The Jordan–Wigner solution of a cluster–Ising model in a field on a square

Each site has a spin ½ with Pauli matrices X, Y, Z, and a string is a product of these. Enclose the lowest eigenvalue E₀ of
  (a) H = 2X₁Z₂X₃ + 2X₂Z₃X₄ + 2X₁X₃Z₄ + 2Z₁X₂X₄ + X₁X₂ + X₂X₃ + X₃X₄ + X₁X₄ − Z₁ − Z₂ − Z₃ − Z₄
  (b) H = X₁Z₂X₃ + X₂Z₃X₄ + X₁X₃Z₄ + Z₁X₂X₄ − 3X₁X₂ − 3X₂X₃ − 3X₃X₄ − 3X₁X₄ − Z₁ − Z₂ − Z₃ − Z₄

Bounds, including intermediate ones, are rounded outwards (lower ones down, upper ones up). Percentages come from the rounded numbers as printed.

(a) Let aⱼ = Z₁⋯Zⱼ₋₁Xⱼ and bⱼ = Z₁⋯Zⱼ₋₁Yⱼ, which all anticommute and square to 1. The parity Π = Z₁Z₂Z₃Z₄ commutes with H. Then X₁Z₂X₃ = ia₃b₁, X₂Z₃X₄ = ia₄b₂, X₁X₃Z₄ = −ia₁b₃Π, Z₁X₂X₄ = −ia₂b₄Π, X₁X₂ = ia₂b₁, X₂X₃ = ia₃b₂, X₃X₄ = ia₄b₃, X₁X₄ = −ia₁b₄Π, Z₁ = −ia₁b₁, Z₂ = −ia₂b₂, Z₃ = −ia₃b₃, Z₄ = −ia₄b₄. So H = Σ Mⱼₖ iaⱼbₖ in each sector. Rotating the a's and the b's separately makes M diagonal, so the levels are Σ ±ε over its singular values ε. The level −Σε has Π = sign det M, and each change of a sign flips Π.

For Π = 1, M = [[1, 0, −2, −1], [1, 1, 0, −2], [2, 1, 1, 0], [0, 2, 1, 1]] and MMᵀ = [[6, 3, 0, −3], [3, 6, 3, 0], [0, 3, 6, 3], [−3, 0, 3, 6]], with characteristic polynomial x⁴ − 24x³ + 180x² − 432x + 324 = (x² − 12x + 18)². Its roots x = ε² give
  ε² = 6 − 3√2, so 1.325 < ε < 1.326, twice
  ε² = 6 + 3√2, so 3.2 < ε < 3.201, twice
As det M = 18, no mode need be excited. The lowest level is at least −1.326 − 1.326 − 3.201 − 3.201 = −9.054 and at most −9.050.

For Π = −1, M = [[1, 0, 2, 1], [1, 1, 0, 2], [2, 1, 1, 0], [0, 2, 1, 1]] and MMᵀ = [[6, 3, 4, 3], [3, 6, 3, 4], [4, 3, 6, 3], [3, 4, 3, 6]], with characteristic polynomial x⁴ − 24x³ + 148x² − 336x + 256 = (x − 16)(x − 4)(x − 2)². Its roots x = ε² give
  ε² = 16, so ε = 4
  ε² = 4, so ε = 2
  ε² = 2, so ε = √2, twice
As det M = 16, the lowest mode must be excited. The lowest level is −√2 − 2 − 4 + √2 = −6.

So −9.054 ≤ E₀ ≤ −9.050, and the ground state has Π = 1. The term-by-term bound, −16, is 77% deeper than this lower bound.

(b) For Π = 1, M = [[1, 0, −1, 3], [−3, 1, 0, −1], [1, −3, 1, 0], [0, 1, −3, 1]] and MMᵀ = [[11, −6, 0, 6], [−6, 11, −6, 0], [0, −6, 11, −6], [6, 0, −6, 11]], with characteristic polynomial x⁴ − 44x³ + 582x² − 2156x + 2401 = (x² − 22x + 49)². Its roots x = ε² give
  ε² = 11 − 6√2, so 1.585 < ε < 1.586, twice
  ε² = 11 + 6√2, so 4.414 < ε < 4.415, twice
As det M = 49, no mode need be excited. The lowest level is at least −1.586 − 1.586 − 4.415 − 4.415 = −12.002 and at most −11.998.

For Π = −1, M = [[1, 0, 1, −3], [−3, 1, 0, 1], [1, −3, 1, 0], [0, 1, −3, 1]] and MMᵀ = [[11, −6, 2, −6], [−6, 11, −6, 2], [2, −6, 11, −6], [−6, 2, −6, 11]], with characteristic polynomial x⁴ − 44x³ + 574x² − 2556x + 2025 = (x − 25)(x − 9)²(x − 1). Its roots x = ε² give
  ε² = 25, so ε = 5
  ε² = 9, so ε = 3, twice
  ε² = 1, so ε = 1
As det M = −45, no mode need be excited. The lowest level is −1 − 3 − 3 − 5 = −12.

So −12.002 ≤ E₀ ≤ −12.000, and these bounds do not separate the two parities. The term-by-term bound, −20, is 67% deeper than this lower bound.